Bosons with frustrated hopping on the lattice of corner-sharing octahedra at filling 1

Each site of the infinite lattice of corner-sharing octahedra (the anion sites of a cubic perovskite) holds any number of bosons, n = b†b. A site has 8 neighbours.
H = Σ_⟨ij⟩ K_ij + Σ u_i, with K_ij = b_i†b_j + h.c. and u = 10n(n − 1).
Bound e, the lowest energy per site at mean density ⟨n⟩ = 1.

Bounds and percentage ranges are rounded outwards (lower ends down, upper ends up). Gaps and other percentages come from the printed numbers.

Anderson's bound writes H as a sum of overlapping cluster Hamiltonians h, each at least its lowest level. Single bonds need no chemical potential here. Each h conserves N = Σ n, so small N can be diagonalized (levels at or near the minimum are rounded down, to certified floors). For the tail of large N, h is bounded by a sum of one-site floors, since ±K_ij ≤ n_i + n_j.
A bond has h = K₁₂ + (1/8)(u₁ + u₂). On |0, 2⟩, |1, 1⟩, |2, 0⟩ it is [5/2, √2, 0; √2, 0, √2; 0, √2, 5/2]. For N = 0…2 the lowest levels are 0, −1, −1.1085. For whole n the floor is 1.25n² − 2.25n ≥ n − 2 on each end, so h ≥ N − 4, which is at least −1 from N = 3 on. So e ≥ 4 × (−1.1085) ≥ −4.434.

Trial states bound e from above. The best Gutzwiller product of one-site states that was found has probabilities P(0), P(1), … ≈ 0.041, 0.919, 0.040, <0.001, … with |⟨b⟩| = 0.47; its phases are optimized over a 3-site cell. From its unrounded amplitudes, on-site energy 0.815 and hopping −0.882 give e ≤ −0.067. Products of clusters of 2 sites, holding 1/8 of the bonds, give −0.132. Those of 3 sites, holding 1/4 of the bonds, give −0.187. Those of 4 sites, holding 5/16 of the bonds, give −0.220.

In the table, a cluster's bonds first have equal weights within a class, each with its share of its ends. Then each u, n and bond gets its own weight. The chemical potential is optimized for every entry. Sectors up to the listed N are certified one by one. An asterisk means that the tail's floor is reached, so a higher N could do better. Gaps from the reweighted bounds to −0.220 are relative to T = 0.706, the size of the hopping energy in the cluster product.
clusters | sites | N ≤ | states in the largest sector | e ≥ (equal) | e ≥ (reweighted) | gap | seconds
bonds | 2 | 24 | 25 | −4.434 | −4.434 | 597% | 0.08
pairs of adjacent bonds | 3 | 6 | 28 | −3.716 | −3.643 | 485% | 0.09
triangles | 3 | 6 | 28 | −1.784 | −1.784 | 222% | 0.03
two triangles on one bond | 4 | 8 | 165 | −1.703* | −1.481 | 179% | 0.2

For the two triangles on one bond, leaving the weights of n, of u or of the bonds unoptimized gives −1.503, −1.514 or −1.661. With all weights free, also making equivalent sites agree on every P(n) up to n = 4 adds nothing visible. At the reweighted optimum (−1.481) the 4-site cluster has N = 4, and P(n) ≈ 0.046, 0.909, 0.044, 0.001, <0.001, … on a site of degree 3, against 0.024, 0.952, 0.024, <0.001, … in the cluster product. Thus −1.481 ≤ e ≤ −0.220, and the Gutzwiller bound is too high by 21% to 201% of T.

With the hopping scaled by s, using reweighted two triangles on one bond:
s | e ≥ | Gutzwiller e ≤ | its largest |⟨b⟩|
1/4 | −0.124 | 0.000 | 0
1/2 | −0.449 | 0.000 | 0
3/4 | −0.916 | 0.000 | 0
5/4 | −2.115 | −0.413 | 0.67
3/2 | −2.800 | −0.934 | 0.76
2 | −4.281 | −2.254 | 0.85
As e is concave in s, the true hopping energy at s = 1 is at least (−4.281 + 0.22)/1 = −4.061 and at most (−0.22 + 0.124)/0.75 = −0.128.